Lattice gas on the Shastry–Sutherland lattice, with V₁, V₂, V₅ and Y

The infinite Shastry–Sutherland lattice has sites (1,−2), (−2,−1), (2,1), (−1,2), repeated with periods (6,0) and (0,6), with metric R² = x² + y². Each site has an occupation n = 0 or 1, and H = Σ V nᵢnⱼ + Σ Y nᵢnⱼnₖnₗ, counting each pair once, with couplings labelled by symmetry class. Y acts on every image of the square (1,−2), (−2,−1), (2,1), (−1,2) (1/2 per site).

class | R² | example | pairs per site
1 | 8 | (4,−1) to (2,1) | 1/2
2 | 10 | (2,1) to (−1,2) | 2
5 | 34 | (1,−2) to (−4,1) | 2

Bound the least energy per site E₀ at each density θ from 0 to 1, for (V₁, V₂, V₅, Y) = (4, 3, −1, 1), (20, 2, 3, 4), (5, 1, −1, 1), (5, 3, 2, 1), (10, 5, 1, 1), (20, 7, 5, −1), (8, 5, 1, −2), (10, 6, −2, −1), (10, 5, 1, −1) and (10, 3, 1, −1).

With spatial averages θ = ⟨n⟩, P = ⟨nᵢnⱼ⟩ and U = ⟨nᵢnⱼnₖnₗ⟩, the energy per site is E = (1/2)V₁P₁ + 2V₂P₂ + 2V₅P₅ + (1/2)YU. An inequality that holds in every state of a small cluster can be averaged over all the cluster's symmetry images. That makes it a linear constraint on these moments in any configuration, periodic or not. Below, a, b, c, … are the values on a cluster's sites, in order, and brackets give the classes of their pairs. Coexisting domains of two structures attain the chord between their points (θ, E). Kanamori's method proves a chord to be E₀ by writing E minus the chord as a sum of nonnegative terms.

For (4, 3, −1, 1), E = 2P₁ + 6P₂ − 2P₅ + (1/2)U. A search of periodic cells suggests these structures, with moments (θ, P₁, P₂, P₅, U):
I: the empty lattice; (0, 0, 0, 0, 0); E = 0
II: particles only where y ≡ 1, 5 mod 9 (12-site cell); (1/3, 0, 0, 1/6, 0); E = −1/3
III: particles only where y ≡ 1, 5, 8, 10 mod 12 (8-site cell); (1/2, 1/4, 1/8, 3/8, 0); E = 1/2
IV: vacancies only where y ≡ 1, 5 mod 9 (12-site cell); (2/3, 1/3, 1/3, 1/2, 0); E = 5/3
V: vacancies only where y ≡ 4, 11 mod 12 (8-site cell); (3/4, 1/2, 1/2, 5/8, 0); E = 11/4
VI: the full lattice; (1, 1, 1, 1, 1); E = 13/2

On the 4-site cluster a (4,−1), b (2,1), c (−1,2), d (1,4) [ab, cd in class 1; bc, bd in 2; ac, ad in 5], the integer N = b+c+d−a has ⟨N⟩ = 2θ and ⟨N²⟩ = 4θ + 4P₂ − 4P₅, so N(N−1) ≥ 0 gives L₁ = θ + 2P₂ − 2P₅ ≥ 0.
Chord I–II is exact, as E + θ = L₁ + 2P₁ + 4P₂ + (1/2)U ≥ 0.
On the triangle a (2,1), b (−1,2), c (1,4) [bc in 1; ab, ac in 2], (a+b+c−1)(a+b+c−2) ≥ 0 gives L₂ = 1 − 3θ + P₁ + 2P₂ ≥ 0.
Chord II–III is exact, as E − (5θ − 2) = L₁ + 2L₂ + (1/2)U ≥ 0.
On the sites of L₁, N = b+c+d−a has ⟨N⟩ = 2θ and ⟨N²⟩ = 4θ + 4P₂ − 4P₅, so (N−1)(N−2) ≥ 0 gives L₃ = 1 − θ + 2P₂ − 2P₅ ≥ 0.
Chord III–IV is exact, as E − (7θ − 3) = 2L₂ + L₃ + (1/2)U ≥ 0.
On (2,1), (−1,2) [in class 2], L₄ = ⟨(1−a)(1−b)⟩ = 1 − 2θ + P₂ ≥ 0.
On (4,−1), (2,1) [in class 1], L₅ = ⟨(1−a)(1−b)⟩ = 1 − 2θ + P₁ ≥ 0.
Chord IV–V is exact, as E − (13θ − 7) = L₃ + 4L₄ + 2L₅ + (1/2)U ≥ 0.
On the square a (1,−2), b (−2,−1), c (2,1), d (−1,2), add these lines, whose means follow the arrows:
  2(a + b + c + d) → 8θ
  −3(ab + ac + bd + cd) → −12P₂
  4abcd → 4U
Over 2⁴ states the least sum is 0, so L₆ = 2θ − 3P₂ + U ≥ 0.
Chord V–VI is exact, as E − (15θ − 17/2) = L₃ + (11/2)L₄ + 2L₅ + (1/2)L₆ ≥ 0.

So at chemical potential μ the ground state has θ = 1/3 for −1 < μ < 5, θ = 1/2 for 5 < μ < 7, θ = 2/3 for 7 < μ < 13 and θ = 3/4 for 13 < μ < 15. A linear program at fixed θ also bounds E₀, starting from the range that the one-site moment leaves each term alone (Fréchet's inequalities). The table gives its bound at the θ of II, III, IV and V as larger clusters are admitted, and the worst gap there, relative to the 89/81 by which IV beats a random arrangement with the same θ, which has E = 224/81.

θ | 1/3 | 1/2 | 2/3 | 3/4 | gap
each term alone (Fréchet) | −2/3 | −1 | 4/3 | 5/2 | 137%
plus L on ≤ 3 sites | −2/3 | 0 | 4/3 | 5/2 | 46%
plus L on ≤ 4 sites | −1/3 | 1/2 | 5/3 | 11/4 | 0

For (20, 2, 3, 4), E = 10P₁ + 4P₂ + 6P₅ + 2U. The candidates are:
I: θ = 0, E = 0
VII: particles only where x − y ≡ 2 mod 3 (4-site cell); (1/4, 0, 0, 0, 0); E = 0
VIII: particles only where y ≡ 1, 2 mod 9 (12-site cell); (1/3, 0, 1/6, 0, 0); E = 2/3
IX: particles only where y ≡ 2 mod 3 (4-site cell); (1/2, 0, 1/4, 1/4, 0); E = 5/2
X: vacancies only where 4x + 3y ≡ 1, 2, 7, 10, 14, 17, 22, 23 mod 30 (20-site cell); (3/5, 1/5, 2/5, 3/10, 0); E = 27/5
XI: vacancies only where x + y ≡ 2 mod 3 (4-site cell); (3/4, 1/2, 1/2, 1/2, 0); E = 10
VI: θ = 1, E = 22

Chord I–VII is exact, as E = 10P₁ + 4P₂ + 6P₅ + 2U ≥ 0.
On the sites of L₁, N = a+b+c+d has ⟨N⟩ = 4θ and ⟨N²⟩ = 4θ + 4P₁ + 4P₂ + 4P₅, so (N−1)(N−2) ≥ 0 gives L₇ = 1 − 4θ + 2P₁ + 2P₂ + 2P₅ ≥ 0.
Chord VII–VIII is exact, as E − (8θ − 2) = 2L₇ + 6P₁ + 2P₅ + 2U ≥ 0.
On the sites of L₂, (b+c−a)(b+c−a−1) ≥ 0 gives L₈ = θ + P₁ − 2P₂ ≥ 0.
Chord VIII–IX is exact, as E − (11θ − 3) = 3L₇ + L₈ + 3P₁ + 2U ≥ 0.
On the sites of L₁, N = a+b+c+d has ⟨N⟩ = 4θ and ⟨N²⟩ = 4θ + 4P₁ + 4P₂ + 4P₅, so (N−2)(N−3) ≥ 0 gives L₉ = 3 − 8θ + 2P₁ + 2P₂ + 2P₅ ≥ 0.
Chord IX–X is exact, as E − (29θ − 12) = 3L₅ + L₈ + 3L₉ + 2U ≥ 0.
Chord X–XI is exact, as E − ((92/3)θ − 13) = 4L₅ + (2/3)L₆ + 3L₉ + (4/3)U ≥ 0.
On (1,−2), (−4,1) [in class 5], L₁₀ = ⟨(1−a)(1−b)⟩ = 1 − 2θ + P₅ ≥ 0.
Chord XI–VI is exact, as E − (48θ − 26) = 10L₄ + 10L₅ + 2L₆ + 6L₁₀ ≥ 0.
So θ = 1/4 for 0 < μ < 8, θ = 1/3 for 8 < μ < 11, θ = 1/2 for 11 < μ < 29, θ = 3/5 for 29 < μ < 92/3 and θ = 3/4 for 92/3 < μ < 48. At θ = 1/2 the linear program's bound, with Fréchet's inequalities always kept, drops from 5/2 to 7/3 without L₈. No other single L matters there.

For (5, 1, −1, 1), E = (5/2)P₁ + 2P₂ − 2P₅ + (1/2)U. The candidates are:
I: θ = 0, E = 0
II: θ = 1/3, E = −1/3
IX: θ = 1/2, E = 0
IV: θ = 2/3, E = 1/2
V: θ = 3/4, E = 1
VI: θ = 1, E = 3

Chord I–II is exact, as E + θ = L₁ + (5/2)P₁ + (1/2)U ≥ 0.
On (4,−1), (−1,2), (1,4) [bc in 1; ab, ac in 5], (b+c−a)(b+c−a−1) ≥ 0 gives L₁₁ = θ + P₁ − 2P₅ ≥ 0.
Chord II–IX is exact, as E − (2θ − 1) = L₂ + L₁₁ + (1/2)P₁ + (1/2)U ≥ 0.
Chord IX–IV is exact, as E − (3θ − 3/2) = (3/4)L₂ + (1/4)L₉ + (5/4)L₁₁ + (1/2)U ≥ 0.
Chord IV–V is exact, as E − (6θ − 7/2) = L₃ + (5/2)L₅ + (1/2)U ≥ 0.
Chord V–VI is exact, as E − (8θ − 5) = L₃ + (3/2)L₄ + (5/2)L₅ + (1/2)L₆ ≥ 0.
So θ = 1/3 for −1 < μ < 2, θ = 1/2 for 2 < μ < 3, θ = 2/3 for 3 < μ < 6 and θ = 3/4 for 6 < μ < 8.

For (5, 3, 2, 1), E = (5/2)P₁ + 6P₂ + 4P₅ + (1/2)U. The candidates are:
I: θ = 0, E = 0
VII: θ = 1/4, E = 0
XII: particles only where x ≡ 0 mod 2 (4-site cell); (1/2, 1/2, 0, 0, 0); E = 5/4
XI: θ = 3/4, E = 25/4
VI: θ = 1, E = 13

Chord I–VII is exact, as E = (5/2)P₁ + 6P₂ + 4P₅ + (1/2)U ≥ 0.
Chord VII–XII is exact, as E − (5θ − 5/4) = (5/4)L₇ + (7/2)P₂ + (3/2)P₅ + (1/2)U ≥ 0.
Chord XII–XI is exact, as E − (20θ − 35/4) = (7/2)L₄ + (5/4)L₉ + (3/2)L₁₀ + (1/2)U ≥ 0.
Chord XI–VI is exact, as E − (27θ − 14) = (15/2)L₄ + (5/2)L₅ + (1/2)L₆ + 4L₁₀ ≥ 0.
So θ = 1/4 for 0 < μ < 5, θ = 1/2 for 5 < μ < 20 and θ = 3/4 for 20 < μ < 27.

For (10, 5, 1, 1), E = 5P₁ + 10P₂ + 2P₅ + (1/2)U. The candidates are:
I: θ = 0, E = 0
VII: θ = 1/4, E = 0
II: θ = 1/3, E = 1/3
XII: θ = 1/2, E = 5/2
IV: θ = 2/3, E = 6
XI: θ = 3/4, E = 17/2
VI: θ = 1, E = 35/2

Chord I–VII is exact, as E = 5P₁ + 10P₂ + 2P₅ + (1/2)U ≥ 0.
Chord VII–II is exact, as E − (4θ − 1) = L₇ + 3P₁ + 8P₂ + (1/2)U ≥ 0.
Chord II–XII is exact, as E − (13θ − 4) = 3L₂ + L₇ + 2P₂ + (1/2)U ≥ 0.
Chord XII–IV is exact, as E − (21θ − 8) = 3L₂ + 2L₄ + L₉ + (1/2)U ≥ 0.
Chord IV–XI is exact, as E − (30θ − 14) = 8L₄ + 3L₅ + L₉ + (1/2)U ≥ 0.
Chord XI–VI is exact, as E − (36θ − 37/2) = (23/2)L₄ + 5L₅ + (1/2)L₆ + 2L₁₀ ≥ 0.
So θ = 1/4 for 0 < μ < 4, θ = 1/3 for 4 < μ < 13, θ = 1/2 for 13 < μ < 21, θ = 2/3 for 21 < μ < 30 and θ = 3/4 for 30 < μ < 36. At θ = 1/2 the linear program's bound drops from 5/2 to 7/4 without L₂. No other single L matters there.

For (20, 7, 5, −1), E = 10P₁ + 14P₂ + 10P₅ − (1/2)U. The candidates are:
I: θ = 0, E = 0
VII: θ = 1/4, E = 0
XII: θ = 1/2, E = 5
XIII: vacancies only where x + y ≡ 1, 11 mod 12 (8-site cell); (3/4, 1/2, 1/2, 1/2, 1/2); E = 67/4
VI: θ = 1, E = 67/2

On the sites of L₆, add:
  ab + ac + bd + cd → 4P₂
  −4abcd → −4U
Over 2⁴ states the least sum is 0, so L₁₂ = P₂ − U ≥ 0.
Chord I–VII is exact, as E = (1/2)L₁₂ + 10P₁ + (27/2)P₂ + 10P₅ ≥ 0.
Chord VII–XII is exact, as E − (20θ − 5) = 5L₇ + (1/2)L₁₂ + (7/2)P₂ ≥ 0.
Chord XII–XIII is exact, as E − (47θ − 37/2) = (7/2)L₄ + 5L₉ + (1/2)L₁₂ ≥ 0.
Chord XIII–VI is exact, as E − (67θ − 67/2) = (27/2)L₄ + 10L₅ + 10L₁₀ + (1/2)L₁₂ ≥ 0.
So θ = 1/4 for 0 < μ < 20, θ = 1/2 for 20 < μ < 47 and θ = 3/4 for 47 < μ < 67. At θ = 1/2 the linear program's bound drops from 5 to 19/4 without L₁₂. No other single L matters there.

For (8, 5, 1, −2), E = 4P₁ + 10P₂ + 2P₅ − U. The candidates are:
I: θ = 0, E = 0
VII: θ = 1/4, E = 0
II: θ = 1/3, E = 1/3
XII: θ = 1/2, E = 2
XIII: θ = 3/4, E = 15/2
VI: θ = 1, E = 15

Chord I–VII is exact, as E = L₁₂ + 4P₁ + 9P₂ + 2P₅ ≥ 0.
Chord VII–II is exact, as E − (4θ − 1) = L₇ + L₁₂ + 2P₁ + 7P₂ ≥ 0.
Chord II–XII is exact, as E − (10θ − 3) = 2L₂ + L₇ + L₁₂ + 3P₂ ≥ 0.
On a (1,−2), b (−2,−1), c (2,1), d (−1,2), e (1,4), add:
  −2(a + c + d) → −6θ
  2ce + ab + ac + bd + cd → 6P₂
  −2be → −2P₅
  ad − bc → 0, in a further class 3, with R² = 20
  −abcd → −U
Over 2⁵ states the least sum is −3, so L₁₃ = 3 − 6θ + 6P₂ − 2P₅ − U ≥ 0.
Chord XII–XIII is exact, as E − (22θ − 9) = 2L₉ + L₁₃ ≥ 0.
Chord XIII–VI is exact, as E − (30θ − 15) = 9L₄ + 4L₅ + 2L₁₀ + L₁₂ ≥ 0.
So θ = 1/4 for 0 < μ < 4, θ = 1/3 for 4 < μ < 10, θ = 1/2 for 10 < μ < 22 and θ = 3/4 for 22 < μ < 30.

For (10, 6, −2, −1), E = 5P₁ + 12P₂ − 4P₅ − (1/2)U. The candidates are:
I: θ = 0, E = 0
II: θ = 1/3, E = −2/3
III: θ = 1/2, E = 5/4
IV: θ = 2/3, E = 11/3
VI: θ = 1, E = 25/2

Chord I–II is exact, as E + 2θ = 2L₁₁ + (1/2)L₁₂ + 3P₁ + (23/2)P₂ ≥ 0.
On the sites of L₁₃, add:
  b − (a + c + d) → −2θ
  2ce + ab + ac + bd + cd → 6P₂
  −2be → −2P₅
  ad − bc → 0, in class 3
  −3abcd → −3U
Over 2⁵ states the least sum is −1, so L₁₄ = 1 − 2θ + 6P₂ − 2P₅ − 3U ≥ 0.
Chord II–III is exact, as E − ((23/2)θ − 9/2) = (7/6)L₁ + (13/3)L₂ + (2/3)L₁₁ + (1/6)L₁₄ ≥ 0.
Chord III–IV is exact, as E − ((29/2)θ − 6) = 4L₂ + (1/2)L₃ + L₁₁ + (1/2)L₁₃ ≥ 0.
Chord IV–VI is exact, as E − ((53/2)θ − 14) = (3/2)L₃ + 6L₄ + 5L₅ + (1/2)L₁₃ ≥ 0.
So θ = 1/3 for −2 < μ < 23/2, θ = 1/2 for 23/2 < μ < 29/2 and θ = 2/3 for 29/2 < μ < 53/2.

For (10, 5, 1, −1), E = 5P₁ + 10P₂ + 2P₅ − (1/2)U. The candidates are:
I: θ = 0, E = 0
VII: θ = 1/4, E = 0
II: θ = 1/3, E = 1/3
XII: θ = 1/2, E = 5/2
IV: θ = 2/3, E = 6
XIII: θ = 3/4, E = 33/4
VI: θ = 1, E = 33/2

Chord I–VII is exact, as E = (1/2)L₁₂ + 5P₁ + (19/2)P₂ + 2P₅ ≥ 0.
Chord VII–II is exact, as E − (4θ − 1) = L₇ + (1/2)L₁₂ + 3P₁ + (15/2)P₂ ≥ 0.
Chord II–XII is exact, as E − (13θ − 4) = 3L₂ + L₇ + (1/2)L₁₂ + (3/2)P₂ ≥ 0.
Chord XII–IV is exact, as E − (21θ − 8) = 2L₂ + (3/2)L₉ + (1/2)L₁₃ ≥ 0.
Chord IV–XIII is exact, as E − (27θ − 12) = 4L₄ + 2L₅ + (3/2)L₉ + (1/2)L₁₃ ≥ 0.
Chord XIII–VI is exact, as E − (33θ − 33/2) = (19/2)L₄ + 5L₅ + 2L₁₀ + (1/2)L₁₂ ≥ 0.
So θ = 1/4 for 0 < μ < 4, θ = 1/3 for 4 < μ < 13, θ = 1/2 for 13 < μ < 21, θ = 2/3 for 21 < μ < 27 and θ = 3/4 for 27 < μ < 33. At θ = 1/2 the linear program's bound drops from 5/2 to 21/10 without L₂. No other single L matters there.

For (10, 3, 1, −1), E = 5P₁ + 6P₂ + 2P₅ − (1/2)U. The candidates are:
I: θ = 0, E = 0
VII: θ = 1/4, E = 0
II: θ = 1/3, E = 1/3
XIV: particles only where 3x + y ≡ 1, 11 mod 12 (8-site cell); (1/2, 0, 1/4, 1/4, 1/4); E = 15/8
XV: vacancies only where 2x − y ≡ 0, 1, 3, 4 mod 10 (20-site cell); (3/5, 1/5, 3/10, 2/5, 1/5); E = 7/2
IV: θ = 2/3, E = 14/3
XIII: θ = 3/4, E = 25/4
VI: θ = 1, E = 25/2

Chord I–VII is exact, as E = (1/2)L₁₂ + 5P₁ + (11/2)P₂ + 2P₅ ≥ 0.
Chord VII–II is exact, as E − (4θ − 1) = L₇ + (1/2)L₁₂ + 3P₁ + (7/2)P₂ ≥ 0.
Chord II–XIV is exact, as E − ((37/4)θ − 11/4) = (7/4)L₂ + L₇ + (1/2)L₁₂ + (5/4)P₁ ≥ 0.
On the sites of L₁₃, add:
  b − (c + d + e) → −2θ
  de → P₁
  cd + ce → 2P₂
  −be → −P₅
  −abcd → −U
Over 2⁵ states the least sum is −1, so L₁₅ = 1 − 2θ + P₁ + 2P₂ − P₅ − U ≥ 0.
Chord XIV–XV is exact, as E − ((65/4)θ − 25/4) = (7/8)L₂ + (13/8)L₉ + (3/8)L₁₁ + (1/2)L₁₅ ≥ 0.
On a (1,−2), b (−2,−1), c (−4,1), d (2,1), e (−1,2), f (1,4), add:
  −(c + f) − 2(d + e) → −6θ
  bc + ef → 2P₁
  ad + ce + de + df → 4P₂
  −(ac + bf) → −2P₅
  −abde → −U
Over 2⁶ states the least sum is −3, so L₁₆ = 3 − 6θ + 2P₁ + 4P₂ − 2P₅ − U ≥ 0.
Chord XV–IV is exact, as E − ((35/2)θ − 7) = (1/4)L₂ + (7/4)L₉ + (1/4)L₁₁ + (1/2)L₁₆ ≥ 0.
Chord IV–XIII is exact, as E − (19θ − 8) = 2L₅ + (3/2)L₉ + (1/2)L₁₃ ≥ 0.
Chord XIII–VI is exact, as E − (25θ − 25/2) = (11/2)L₄ + 5L₅ + 2L₁₀ + (1/2)L₁₂ ≥ 0.
So θ = 1/4 for 0 < μ < 4, θ = 1/3 for 4 < μ < 37/4, θ = 1/2 for 37/4 < μ < 65/4, θ = 3/5 for 65/4 < μ < 35/2, θ = 2/3 for 35/2 < μ < 19 and θ = 3/4 for 19 < μ < 25. At θ = 1/2 the linear program's bound drops from 15/8 to 17/10 without L₂. No other single L matters there.

The searches whose results were kept took 0.1 s, with candidate clusters and inequalities already listed.